Density-matrix bounds for 1,1-diborylethylene (C₂H₆B₂) as it twists about C1–C2, (4e, 4o)

The model geometry is Cs, with these bond lengths in Å: C1–C2 1.34; B1–C2 1.56; B2–C2 1.54; C1–H1 1.08; C1–H2 1.08; B1–H3 1.17; B1–H4 1.17; B2–H5, B2–H6 1.17. Angles: B1–C2–C1 119°, B2–C2–C1 127°, H1–C1–C2 122°, H2–C1–C2 122°, H3–B1–C2 121°, H4–B1–C2 119°, H5–B2–C2 120°. Dihedrals: H5–B2–C2–C1 92°, B1–C2–C1–H1 180°, B2–C2–C1–H1 0°, H2–C1–C2–B1 0°, H3–B1–C2–C1 180°, H4–B1–C2–C1 0°. From there the two halves turn rigidly about C1–C2, until the dihedral H1–C1–C2–B1 is θ = 180°, 160°, 140°, 125°, 110°, 100° and 90°. At each point H is the Coulomb Hamiltonian of 4 electrons in the 4 natural orbitals of a singlet CASSCF/6-31G solution, with 12 inner orbitals kept full. This finite model is defined by its integrals in double precision, and its lower bounds say nothing about the continuum.

Orbitals at 180° (main atomic weights):
1: σ(C1–C2); C2 2p 39%, C1 2p 37%
2: π(C1–C2); C1 2p 47%, C2 2p 46%
3: π*(C1–C2); C1 2p 53%, C2 2p 43%
4: σ*(C1–C2); C2 2p 27%, C1 2p 26%, C1 2s 23%

E(θ) is H's lowest singlet eigenvalue, in millihartree (mEh) from −128.485 hartree. The correlation energy will mean its depth below the restricted Hartree–Fock solution of H that is reached from Φ, the closed-shell determinant of these orbitals with most weight in that state. How do the lower bounds hold up along this path, and do MP2 or coupled cluster fall below them?

Energy bounds are rounded outwards (lower ones down, upper ones up), and MP2, CCSD and CCSD(T) energies towards E. The bounds' gaps, and the percentages that follow, come from the printed numbers, and are rounded up where marked ≤.

⟨H⟩ is linear in the one- and two-electron density matrices (the moments), so its minimum under conditions that every state obeys is a lower bound, here certified in interval arithmetic. The minimizing moments are called the optimum. With annihilators a, occupations n = a†a and their total N, ⟨B†B⟩ ≥ 0 for any linear combination B of monomials aa (D), a†a† (Q) or a†a (G). For aaa (T1) or a†aa (T2), the three-electron terms cancel in ⟨B†B + BB†⟩ ≥ 0. The moments are spin-invariant, and obey the sum rules ⟨X(N − 4)⟩ = ⟨XS_z⟩ = 0 for X = 1 or a†a.

Full CI gives the trial state Ψ, which is numerically exact, so the gaps below are the lower bounds' own slack.
θ | natural occupations | weight of Φ | correlation energy | E ≤
180° | 1.98 1.92 0.08 0.02 | 0.95 | 54.3 | −53.908
160° | 1.98 1.92 0.08 0.02 | 0.95 | 54.7 | −46.740
140° | 1.98 1.91 0.09 0.02 | 0.95 | 55.7 | −25.690
125° | 1.98 1.89 0.11 0.02 | 0.94 | 57.1 | −1.691
110° | 1.98 1.85 0.15 0.02 | 0.92 | 59.6 | 27.862
100° | 1.99 1.75 0.25 0.01 | 0.87 | 63.8 | 49.145
90° | 1.99 1.00 1.00 0.01 | 0.38 | 100 | 63.254

Lower bounds, with each gap as a share of the correlation energy:
θ | DQ | DQG | DQG+T1 | DQG+T1+T2
180° | −154.3 (185%) | −55.203 (2.4%) | −54.296 (0.71%) | −53.916 (0.015%)
160° | −146.6 (183%) | −48.068 (2.4%) | −47.122 (0.70%) | −46.748 (0.015%)
140° | −123.3 (175%) | −27.131 (2.6%) | −26.049 (0.64%) | −25.698 (0.014%)
125° | −96.4 (166%) | −3.288 (2.8%) | −2.010 (0.56%) | −1.699 (0.014%)
110° | −62.1 (151%) | 26.041 (3.1%) | 27.622 (0.40%) | 27.855 (0.012%)
100° | −34.3 (131%) | 47.191 (3.1%) | 49.003 (0.22%) | 49.137 (0.013%)
90° | −6.6 (70%) | 61.590 (1.7%) | 63.253 (≤ 0.0010%) | 63.253 (≤ 0.0010%)
mean seconds | 0.01 | 0.02 | 0.03 | 0.08

Next is the DQG optimum, uncertified. An eigenvalue is the least value of a condition's mean square over B with coefficients of norm 1 (– if above −10⁻⁵).
θ | DQG gap | largest difference from Ψ's occupations | T1 eigenvalue | T2 eigenvalue | gap closed by T1
180° | 1.295 | 0.0050 | −0.0021 | −0.0035 | 70%
160° | 1.328 | 0.0052 | −0.0023 | −0.0038 | 71%
140° | 1.441 | 0.0060 | −0.0027 | −0.0046 | 75%
125° | 1.597 | 0.0068 | −0.0027 | −0.0048 | 80%
110° | 1.821 | 0.0072 | −0.0024 | −0.0047 | 87%
100° | 1.954 | 0.0030 | −0.0025 | −0.0045 | 93%
90° | 1.664 | 0.0014 | −0.0037 | −0.0061 | 99.9%

At 180°, Ψ has the leading weights |2200⟩ 0.954, |2020⟩ 0.033, |1111⟩ 0.0094 (digits are occupations of that point's natural orbitals, in order). The DQG optimum violates T1, for example on orbitals 1 [σ(C1–C2)], 2 [π(C1–C2)] and 3 [π*(C1–C2)]. Take B₁ = a₃↓a₂↑a₁↑ and B₂ = a₃↑a₂↑a₁↓ (braces are anticommutators).
rounded mean of | Ψ | DQG
{B₁†, B₁} = n₁↑n₂↑n₃↓ + (1−n₁↑)(1−n₂↑)(1−n₃↓) = 1 − n₁↑ − n₂↑ − n₃↓ + n₁↑n₂↑ + n₁↑n₃↓ + n₂↑n₃↓ | 0.0022 | 0.0011
{B₂†, B₂} = n₁↓n₂↑n₃↑ + (1−n₁↓)(1−n₂↑)(1−n₃↑) | 0.0010 | 0.0005
{B₁†, B₂} = [n₂↑ + (1−n₂↑)]a†₁↑a†₃↓a₃↑a₁↓ = a†₁↑a†₃↓a₃↑a₁↓ | 0.0015 | 0.0018
For B = B₁ − B₂, the last column gives ⟨B†B + BB†⟩ = 0.0011 + 0.0005 − 2×0.0018 = −0.0020, against 0.0002 in Ψ. Alone, this 2×2 block gives E ≥ −55.158, closing 3.5% of the gap.

At 100°, where the DQG gap is largest in mEh, Ψ has the leading weights |2200⟩ 0.866, |2020⟩ 0.123, |1111⟩ 0.0066. The DQG optimum violates T1, for example on orbitals 2 [π(C1–C2, B1–C2)], 3 [mixed] and 4 [σ*(C1–C2)]. Take B₁ = a₄↓a₃↑a₂↑ and B₂ = a₄↑a₃↑a₂↓.
rounded mean of | Ψ | DQG
{B₁†, B₁} = n₂↑n₃↑n₄↓ + (1−n₂↑)(1−n₃↑)(1−n₄↓) = 1 − n₂↑ − n₃↑ − n₄↓ + n₂↑n₃↑ + n₂↑n₄↓ + n₃↑n₄↓ | 0.0017 | 0.0006
{B₂†, B₂} = n₂↓n₃↑n₄↑ + (1−n₂↓)(1−n₃↑)(1−n₄↑) | 0.0006 | −0.0004
{B₁†, B₂} = [n₃↑ + (1−n₃↑)]a†₂↑a†₄↓a₄↑a₂↓ = a†₂↑a†₄↓a₄↑a₂↓ | 0.0010 | 0.0014
The last column's −0.0004 for B₂ is already impossible, and the cross term makes it worse. For B = B₁ − B₂, ⟨B†B + BB†⟩ = 0.0006 − 0.0004 − 2×0.0014 = −0.0026, against 0.0003 in Ψ. Alone, this 2×2 block gives E ≥ 47.509, closing 16% of the gap.

At 90°, Ψ has the leading weights |2200⟩ 0.376, |2020⟩ 0.376, |2110⟩ 0.240. The DQG optimum violates T1, for example on orbitals 1 [σ(C1–C2)], 2 [π(B1–C2)], 3 [nonbonding] and 4 [σ*(C1–C2)]. Take B₁ = a₃↓a₃↑a₁↑ and B₂ = a₄↓a₃↑a₂↑.
rounded mean of | Ψ | DQG
{B₁†, B₁} = n₁↑n₃↑n₃↓ + (1−n₁↑)(1−n₃↑)(1−n₃↓) = 1 − n₁↑ − n₃↑ − n₃↓ + n₁↑n₃↑ + n₁↑n₃↓ + n₃↑n₃↓ | 0.3776 | 0.3784
{B₂†, B₂} = n₂↑n₃↑n₄↓ + (1−n₂↑)(1−n₃↑)(1−n₄↓) | 0.0025 | 0.0000
{B₁†, B₂} = [n₃↑ + (1−n₃↑)]a†₁↑a†₃↓a₄↓a₂↑ = a†₁↑a†₃↓a₄↓a₂↑ | 0.0230 | 0.0233
In the last column B₂ has a mean square of about zero, which by Cauchy–Schwarz leaves no room for such a cross term. For B = B₁ − 10B₂, ⟨B†B + BB†⟩ = 0.3784 + 100×0.0000 − 20×0.0233 = −0.0876, against 0.1676 in Ψ. Alone, this 2×2 block gives E ≥ 62.100, closing 31% of the gap.

MP2, CCSD (iterated from the CISD amplitudes) and CCSD(T) are floating-point values for the same H, on the restricted Hartree–Fock solution that Φ relaxes to. A value below a lower bound is marked with the first rung that shows it. Unmarked values lie above E.
θ | HOMO–LUMO gap (hartree) | MP2 | CCSD | CCSD(T)
180° | 0.61 | −40.5 | −53.716 | −53.740
160° | 0.60 | −33.0 | −46.54 | −46.569
140° | 0.56 | −10.8 | −25.46 | −25.508
125° | 0.52 | 15.1 | −1.41 | −1.495
110° | 0.46 | 48.4 | 28.27 | 28.060
100° | 0.40 | 76.5 | 49.74 | 49.269
90° | 0.29 | 134.0 | 62.94 < DQG+T1 | 53.9 < DQG
CCSD is below this H's exact energy at 90°, by at least 63.253 − 62.94 = 0.313 mEh (0.31% of the correlation energy). CCSD(T) is below this H's exact energy at 90°, by at least 63.253 − 53.9 = 9.353 mEh (9.4% of the correlation energy).

One point's lower bound and another's upper bound enclose E(90°) − E(180°), which the trial energies put at 117.162.
conditions | at least | at most | width over that
DQG | 61.590 − (−53.908) = 115.498 | 63.254 − (−55.203) = 118.457 | 2.5%
DQG+T1 | 63.253 − (−53.908) = 117.161 | 63.254 − (−54.296) = 117.55 | 0.33%
DQG+T1+T2 | 63.253 − (−53.908) = 117.161 | 63.254 − (−53.916) = 117.17 | 0.0077%
DQG proves that 180° is the lowest of these points in this orbital space, whereas DQ cannot rule out 160°, 140°, 125° or 110°.